The third electron miniband of a CdTe/CdMgTe superlattice with five layers in 13 nm

At zero in-plane momentum, an electron's envelope u(z) has H = −(d/dz) p (d/dz) + V, with p = (38.1/m) meV nm² for a relative mass m. These model layers repeat without end:

layer | material | d (nm) | V (meV) | m
1 | Cd0.7Mg0.3Te | 1.2 | 360 | 0.12
2 | CdTe | 5 | 0 | 0.1
3 | Cd0.9Mg0.1Te | 2.5 | 120 | 0.11
4 | Cd0.7Mg0.3Te | 0.8 | 360 | 0.12
5 | CdTe | 3.5 | 0 | 0.1

Enclose miniband 3 for all Bloch vectors, in meV.

All bounds are rounded outwards (lower ones down, upper ones up). Widths, gaps and percentages come from the printed bounds.

A free (Neumann) cut lets u jump, so it can only lower the levels. A hard (Dirichlet) one forces u = 0, and can only raise them. Neither leaves any dependence on the Bloch vector. Cutting all five interfaces leaves boxes with levels V + p(jπ/d)², from j = 0 if free and j = 1 if hard. Here p ≈ 317.5, 381.0, 346.4, 317.5, 381.0 and pπ²/d² ≈ 2176, 150.4, 547.0, 4896, 307.0. Rounded outwards, the free levels start 0, 0, 120, 150 and the hard ones 151, 307, 602, 667.

Cutting through the middles of layers 1 and 4 leaves two wells.

between layers | lowest free levels ≥ | lowest hard levels ≤
1 and 4 | 46.9, 168.2, 311.0 | 67.6, 250.1, 494.8
4 and 1 | 63.5, 325.9 | 179.1, 720.9

Sorted, these put miniband 3 in [168.2, 250.1] and miniband 4 above 311.0, which proves a gap between them.

Each level is certified by a count. A layer's solution with end values u and w gives ⟨H − E⟩ = a(u² + w²) − 2buw, where q = √(|E − V|/p), a = pq cot qd and b = pq/sin qd (hyperbolic if E < V). Adding these forms gives an exact Schur complement, a cyclic matrix in which neighbouring interfaces couple by −b (the last by +b if u is antiperiodic). So the levels below E number Σ ⌊qd/π⌋, over layers with E > V, plus that matrix's negative pivots (Wittrick–Williams).

By Floquet theory the bottom of miniband 3 is the third periodic level. At E = 194.2, with p and q unrounded in the later columns:

layer | E − V | q | qd | a | b
1 | −165.8 | 0.7226 | 0.867 | 327.80 | 234.12
2 | 194.2 | 0.7139 | 3.570 | 596.08 | −655.21
3 | 74.2 | 0.4628 | 1.157 | 70.38 | 175.08
4 | −165.8 | 0.7226 | 0.578 | 440.13 | 375.60
5 | 194.2 | 0.7139 | 2.499 | −363.21 | 453.78

From the interface before layer 1, the diagonal is −35.41, 923.88, 666.46, 510.51, 76.92 and the corner entry −453.78. These rounded entries have pivots −35.4, 2472, 493, 448, 0.72, of the same signs as the exact ones, so the count is 1 + 1 = 2 and the bottom is above 194.2.

The top of miniband 3 is the third antiperiodic level. At E = 232.4:

layer | E − V | q | qd | a | b
1 | −127.6 | 0.6339 | 0.761 | 313.76 | 240.69
2 | 232.4 | 0.7810 | 3.905 | 310.92 | −430.37
3 | 112.4 | 0.5697 | 1.424 | 29.14 | 199.45
4 | −127.6 | 0.6339 | 0.507 | 430.33 | 380.36
5 | 232.4 | 0.7810 | 2.734 | −688.28 | 749.85

From the interface before layer 1, the diagonal is −374.52, 624.68, 340.06, 459.47, −257.95 and the corner entry 749.85. These rounded entries have pivots −375, 779, 102, 71.0, −14.0, of the same signs as the exact ones, so the count is 1 + 2 = 3 and the top is below 232.4.

Bisecting on the same count gives the levels for each choice of cut:

cut at | bottom ≥ | top ≤ | excess over the last row's width | time
every interface | 120 | 602 | 1164% | –
every barrier | 168.2 | 250.1 | 115% | 0.2 s
middle of layer 1 only | 185.9 | 238.1 | 37% | 37 ms on average
middle of layer 2 only | 118 | 272 | 304% | –
middle of layer 3 only | 189.2 | 274.5 | 124% | –
middle of layer 4 only | 185.4 | 232.8 | 24% | –
middle of layer 5 only | 115 | 317 | 430% | –
no cut | 194.22 | 232.34 | – | 16 ms

The free cut in layer 4 loses about 8.8 at the bottom. Adding γu² just after it and subtracting γu² just before it changes nothing in the uncut crystal, but makes the bound 192.27 at γ = −77, 194.21 at γ = −150 and 188.06 at γ = −310 meV nm. These γ are chosen from the uncut crystal's edge state, as about half, once and twice its p(du/dz)/u ≈ −155 there.

With no cut, the bottom is also at most 194.23 and the top at least 232.33, so the width lies in [38.10, 38.12]. Miniband 2 ends in [114.14, 114.15], so the gap below lies in [80.07, 80.09]. Miniband 4 starts in [318.15, 318.16], so the gap above lies in [85.81, 85.83].